C–H stretches of 1-methyltetrazole with 2 quanta

In 1-methyltetrazole (SMILES Cn1cnnn1), take 3 C–H bonds that share their C atom, namely those of the CH₃ group, and no other motion. With Δrᵢ a bond's extension and Morse parameters a = (1.92, 1.93, 1.93) Å⁻¹, let xᵢ = aᵢΔrᵢ ∈ ℝ, pᵢ = −i∂/∂xᵢ and yᵢ = 1 − exp(−xᵢ). Masses, angles and B3LYP/def2-SVP force constants, rounded, give in cm⁻¹

H = 66.8p₁² + 67.5(p₂² + p₃²) − 3.46(p₁p₂ + p₁p₃) − 3.42p₂p₃ + 37200y₁² + 36300(y₂² + y₃²) + 230(y₁y₂ + y₁y₃) + 390y₂y₃.

With eigenvalues E₀ ≤ E₁ ≤ … counted by multiplicity, enclose the cluster E₄ to E₉, in which the bonds share 2 quanta. All claims are about this model, not about experiment.

Bounds, including derived ones and the highest Ritz value, are rounded outwards (lower ones down, upper ones up), and the fraction paid for each cross term is rounded up. Percentages come from the printed numbers.

Uncoupled, the Morse levels are 3152.751(v + ½) − 66.8(v + ½)² for bond 1 and 3130.655(v + ½) − 67.5(v + ½)² for bonds 2, 3. In products of those states the cluster's diagonal energies are 10562.5 for |200⟩; 10673.2 for |110⟩, |101⟩; 10514.4 for |020⟩, |002⟩; 10650.2 for |011⟩. Moving one quantum gives elements such as ⟨200|H|110⟩ = −45.5, ⟨110|H|101⟩ = −29.2, ⟨110|H|020⟩ = −45.4, ⟨110|H|011⟩ = −33.3 and ⟨020|H|011⟩ = −39.9; for harmonic bonds 1 and 2 with a single quantum it would be −1.73·23.39 + 115/23.39 = −35.5, where 23.39 is the geometric mean of √(37200/66.8) and √(36300/67.5). The eigenvalues of this block are the usual local-mode estimate, and are not bounds.

To count levels, pay for each cross term out of its two squares (2|ab| ≤ a² + b²). That leaves 0.948 of the pᵢ² terms and (0.992, 0.99, 0.99) of the yᵢ² terms, so H is at least a sum of Morse oscillators with levels 3057.382(v + ½) − 63.3264(v + ½)² for bond 1 and 3032.892(v + ½) − 63.99(v + ½)² for bonds 2, 3. It gives E₄ ≥ 10195.6, which is 267 too low. But it has just 10 states with at most 2 quanta, and the lowest of the others, |003⟩, proves E₁₀ ≥ 12844.5.

That is 2132 above the highest Ritz value in those 10 products, 10712.90, so Temple's inequality, with that Ritz vector's variance, gives E₉ ≥ 10707.93. For the other levels it would divide by spacings inside the cluster. Lehmann's method needs only the outer gap: if (H − λ)(H − 12844.5) is negative on a j-dimensional space, then E_(10−j) > λ. The table gives the distance between Lehmann's and Ritz's bounds before rounding, for three levels and for the widest in the cluster, which is also given relative to the cluster's spread of 249.

quanta in the basis | functions | E₀ | E₄ | E₉ | widest | widest/spread | time
≤ 2 | 10 | 0.066 | 9.0 | 4.9 | 9.0 | 3.6% | 50 ms
≤ 4 | 35 | 0.00054 | 1.3 | 0.61 | 1.3 | 0.52% | 100 ms
≤ 6 | 84 | 9.4×10⁻⁶ | 0.015 | 0.010 | 0.015 | 0.0060% | 200 ms
≤ 8 | 165 | 5.1×10⁻⁷ | 0.00039 | 0.00025 | 0.00040 | 0.00016% | 400 ms

The best enclosures are 4655.96204 ≤ E₀ ≤ 4655.96205 and the following. The last column is the Ritz state's weight on products with all quanta in one bond, uncertified.

level | enclosure | block's eigenvalue | which is | weight
E₄ | [10462.2466, 10462.2471] | 10465.62 | too high | 0.72
E₅ | [10502.6606, 10502.6611] | 10505.21 | too high | 0.95
E₆ | [10537.5351, 10537.5356] | 10540.15 | too high | 0.90
E₇ | [10652.6298, 10652.6303] | 10654.59 | too high | 0.28
E₈ | [10707.7184, 10707.7187] | 10709.45 | too high | 0.11
E₉ | [10711.0963, 10711.0967] | 10712.89 | too high | 0.05

The same calculation encloses the lower clusters. The lowest 3 levels of a cluster span [108.90, 108.91] with 1 quantum and [75.288, 75.289] with 2. So for these C–H bonds the span provably shrinks from 1 to 2 quanta.

Gaps and ratios use the printed bounds unless stated. Intermediate decimals and uncertified values are each rounded from full precision.